Local energies of the spin-1 XXZ J₁–J₂ chain with a field along z

Each site n ∈ ℤ has a spin Sₙ of length 1 (ħ = 1), and

H = Σₙ [SˣₙSˣₙ₊₁ + SʸₙSʸₙ₊₁ + 1.5 SᶻₙSᶻₙ₊₁ − (SˣₙSˣₙ₊₂ + SʸₙSʸₙ₊₂) − 1.5 (SᶻₙSᶻₙ₊₂ + Sᶻₙ)].

Bound the ground-state energy per site, e, by Barta's inequality with Jastrow functions.

Bounds are rounded outwards (lower ones down, upper ones and ⟨H⟩ up), but a fraction's decimal after ≈ is rounded to the nearest. Gaps come from the printed bounds.

Turning S₁, S₃, … by π about z leaves no positive off-diagonal element. The ground state is then nonnegative, so for any ψ > 0, e is an average of the local energy Hψ/ψ per site over configurations, and at least its minimum. For spins of length s and z component m, put ψ = φ Π √binomial(2s, s + m). A step from m to m ± 1 then contributes s ∓ m in place of a square root. In patterns, +, 0 and − are m = 1, 0 and −1.

For φ = 1 the local energy is −1.5 on the repeated pattern +, −2 on 0, 1.5 on −, −3 on +0, −5 on +−, −19/6 on ++− and −3.875 on +0+−, and a search of all patterns finds nothing lower than −5.

For φ = Πₙ u^((Sᶻₙ)²), lowering Sᶻₙ and raising Sᶻₙ₊₁ multiplies φ by u^(−2Sᶻₙ + 2Sᶻₙ₊₁ + 2); lowering Sᶻₙ and raising Sᶻₙ₊₂, by u^(−2Sᶻₙ + 2Sᶻₙ₊₂ + 2) (with the values before the move).

pattern | local energy | at u = 7/5
+ | −1.5 | −1.5000
0 | −2u² | −3.9200
− | 1.5 | 1.5000
+0 | −2.5 − 0.5u² | −3.4800
+− | −3 − 2u⁻² | −4.0204

Each piece of the local energy depends on at most three consecutive spins, so a configuration is a path through overlapping words, and the lowest is a cycle. The table shows a few, including the lowest from a search of them all, the pattern +−, so e ≥ −197/49 ≈ −4.0204.

For φ = Πₙ u^((Sᶻₙ)²) v^(SᶻₙSᶻₙ₊₁), lowering Sᶻₙ and raising Sᶻₙ₊₁ multiplies φ by u^(−2Sᶻₙ + 2Sᶻₙ₊₁ + 2) v^(−Sᶻₙ₋₁ + Sᶻₙ − Sᶻₙ₊₁ + Sᶻₙ₊₂ − 1); lowering Sᶻₙ and raising Sᶻₙ₊₂, by u^(−2Sᶻₙ + 2Sᶻₙ₊₂ + 2) v^(−Sᶻₙ₋₁ + Sᶻₙ₊₃).

pattern | local energy | at u = 9/8, v = 5/8
+ | −1.5 | −1.5000
0 | −u²v⁻¹ − u² | −3.2906
− | 1.5 | 1.5000
+0 | −1.5 − v − 0.5u² | −2.7578
+− | −3 − 2u⁻²v³ | −3.3858
++00−00 | −4/7 − (2/7)v⁻² − (4/7)v⁻¹ − (1/7)(u²v⁻³ + u² + u²v) | −3.2515

With words of five spins, the search finds no cycle below the pattern +−, so e ≥ −1097/324 ≈ −3.3858.

For φ = Πₙ u^((Sᶻₙ)²) v^(SᶻₙSᶻₙ₊₁) w^(SᶻₙSᶻₙ₊₂), lowering Sᶻₙ and raising Sᶻₙ₊₁ multiplies φ by u^(−2Sᶻₙ + 2Sᶻₙ₊₁ + 2) v^(−Sᶻₙ₋₁ + Sᶻₙ − Sᶻₙ₊₁ + Sᶻₙ₊₂ − 1) w^(−Sᶻₙ₋₂ + Sᶻₙ₋₁ − Sᶻₙ₊₂ + Sᶻₙ₊₃); lowering Sᶻₙ and raising Sᶻₙ₊₂, by u^(−2Sᶻₙ + 2Sᶻₙ₊₂ + 2) v^(−Sᶻₙ₋₁ + Sᶻₙ₊₃) w^(−Sᶻₙ₋₂ + Sᶻₙ − Sᶻₙ₊₂ + Sᶻₙ₊₄ − 1).

pattern | local energy | at u = 13/11, v = 5/7, w = 13/11
+ | −1.5 | −1.5000
0 | −u²v⁻¹ − u²w⁻¹ | −3.1372
− | 1.5 | 1.5000
+0 | −1.5 − vw⁻² − 0.5u²w⁻¹ | −2.6023
+− | −3 − 2u⁻²v³w⁻⁴ | −3.26751
+000 | −0.875 − 0.5(w + u²w⁻¹) − 0.25(u²v⁻²w² + u²w⁻²) | −3.2627
++0−0 | 0.6 − 0.8(u⁻²v⁻¹w² + v⁻¹w) − 0.4v⁻²w² − 0.2u²w⁻¹ | −3.1750

With words of seven spins, the search finds no cycle below the pattern +−, so e ≥ −3.2676.

A matrix-product state of bond dimension 32 gives e ≤ −3.1256. Each row below optimizes one factor for every product of z components of its type, but for the conserved total, whose factor affects only ⟨H⟩ and is tuned for that. The factors printed above were simplified, so a row of the same type can do better. A gap is the distance to −3.1256 as a fraction of |e| ≈ 3.1256.

products | factors | e ≥ | gap | some lowest patterns | ⟨H⟩ in ψ | time without ⟨H⟩
one site | 1 | −4.00001 | 28% | 0, +− | −2.112 | 0.01 s
pairs, distance ≤ 1 | 2 | −3.359 | 7.5% | 0, +−, ++00−00 | −2.554 | 0.02 s
pairs, distance ≤ 2 | 3 | −3.260 | 4.3% | +−, +000, ++0−0 | −2.591 | 0.02 s
pairs, distance ≤ 3 | 4 | −3.172 | 1.5% | +−, +000, +++0−−0 | −2.754 | 0.1 s
degree ≤ 4, distance ≤ 2 | 13 | −3.209 | 2.7% | 0, +−, ++−− | −2.636 | 0.08 s
degree ≤ 4, distance ≤ 3 | 26 | −3.149 | 0.75% | +−, +0+0+−−, +0+0+−−− | −2.866 | 1 s

So local energies and that state give −3.149 ≤ e ≤ −3.1256. The lower bound comes from the optimized factors of the row “degree ≤ 4, distance ≤ 3”, by a separate certificate that is not printed. For comparison, locally translation-invariant density matrices on five spins give e ≥ −3.1356 (0.4 s), a gap of 0.0100, which is 2.3 times narrower than the 0.0234 of local energies. Altogether, with those density matrices, −3.1356 ≤ e ≤ −3.1256.